First stop band for sound in a laminate of four layers

Longitudinal waves cross an infinite laminate of period 1, obeying −(p u′)′ = λ w u with λ = (2πν)². Its layers have thicknesses d = 0.1, 0.3, 0.3 and 0.3, moduli p = 10, 50, 50 and 50, and densities w = 5, 12, 3 and 12. Bound the frequencies ν₁ and ν₂ at the edges of the first gap.

Bounds are rounded outwards (lower ones down, upper ones up). Percentages come from the printed numbers, and those after “at least” are rounded down.

The edges are the two lowest antiperiodic eigenvalues λⱼ = 1/xⱼ, and by Hadamard's theorem the period's transfer matrix has (2 + tr T)/4 = Π(1 − λxⱼ). A layer with r = d/p, m = wd and φ² = λrm multiplies (u, pu′) by [[cos φ, r sin φ/φ], [−λm sin φ/φ, cos φ]]. The running product T is a power series with exact rational coefficients, shown here cut short and rounded:

through layer | r | m | T₁₁ | T₁₂ | T₂₁ | T₂₂
1 | 0.01 | 0.5 | 1 − 0.0025λ + 1.0417×10⁻⁶λ² | 0.01 − 8.3333×10⁻⁶λ | −0.5λ + 0.00041667λ² | 1 − 0.0025λ + 1.0417×10⁻⁶λ²
2 | 0.006 | 3.6 | 1 − 0.0163λ + 6.0782×10⁻⁵λ² | 0.016 − 0.00015293λ | −4.1λ + 0.027777λ² | 1 − 0.0493λ + 0.00020708λ²
3 | 0.006 | 0.9 | 1 − 0.0436λ + 0.00029481λ² | 0.022 − 0.00049733λ | −5λ + 0.054327λ² | 1 − 0.0664λ + 0.00049201λ²
4 | 0.006 | 3.6 | 1 − 0.0844λ + 0.0012191λ² | 0.028 − 0.0011549λ | −8.6λ + 0.27825λ² | 1 − 0.1564λ + 0.0033041λ²

The full, unrounded product has
(2 + tr T)/4 ≈ 1 − 0.0602 λ + 0.001130793 λ² − 7.634903×10⁻⁶ λ³ + 2.676073×10⁻⁸ λ⁴ − 5.764162×10⁻¹¹ λ⁵ + …

The xⱼ are the Green's operator's eigenvalues, all positive, and Newton's identities give its traces sₙ = Σ xⱼⁿ:
s₁ = Σr Σm/4 = 0.028×8.6/4 = 0.0602
s₂ ≈ 0.0602 s₁ − 0.001130793 × 2 ≈ 0.001362454
s₃ ≈ 0.0602 s₂ − 0.001130793 s₁ + 7.634903×10⁻⁶ × 3 ≈ 3.685070×10⁻⁵
s₄ ≈ 0.0602 s₃ − 0.001130793 s₂ + 7.634903×10⁻⁶ s₁ − 2.676073×10⁻⁸ × 4 ≈ 1.030337×10⁻⁶
s₅ ≈ 0.0602 s₄ − 0.001130793 s₃ + 7.634903×10⁻⁶ s₂ − 2.676073×10⁻⁸ s₁ + 5.764162×10⁻¹¹ × 5 ≈ 2.943519×10⁻⁸

Since x₁ ≤ s₁, ν₁ ≥ 0.648 (Lyapunov, Krein). The ratio sₙ/sₙ₋₁ bounds x₁ from below, being a weighted mean of the xⱼ. Likewise the roots of (s₃ − xs₂)(s₅ − xs₄) = (s₄ − xs₃)² are Ritz values, and bound x₁ and x₂ from below. From these s₂ to s₅, x² − 0.0466127x + 0.000504512 ≈ 0, so x₁ ≥ 0.029525 and x₂ ≥ 0.0170. Each leaves less of s₅ for the other: x₁⁵ + x₂⁵ ≤ s₅, with x₂ ≤ x₁, gives x₁ ≤ 0.030866 and x₂ ≤ 0.0234. The exact traces confirm all four. Without rounding, in terms of ν = 1/(2π√x), and ending at other traces, against a true gap of about 0.1888 (uncertified, from the roots of 2 + tr T):

last trace | ν₁ | ν₂ | share of the gap proved
1 | ≥ 0.648 | ≥ 0.917 | none
2 | [0.828, 1.058] | ≥ 0.985 | none
3 | [0.872, 0.968] | ≥ 0.991 | 12.2%
4 | [0.891, 0.949] | [1.00, 2.38] | 27.0%
5 | [0.906, 0.927] | [1.04, 1.22] | 59.9%
6 | [0.9134, 0.9156] | [1.090, 1.114] | 92.4%
7 | [0.91429, 0.91446] | [1.1016, 1.1043] | 99.1%
8 | [0.914357, 0.914370] | [1.10299, 1.10328] | 99.9%
9 | [0.9143619, 0.9143629] | [1.103139, 1.103170] | 99.99%

Nine traces take 23 ms and forbid 0.9143629 < ν < 1.103139, a band 19% as wide as its central frequency. By their upper bounds, the two edges supply at least 50% and 34% of s₁, and 75% and 24% of s₃. The travel time is Σ√(rm) ≈ 0.0707 + 0.147 + 0.0735 + 0.147, so Bragg's condition gives ν ≈ 1.14, above the gap.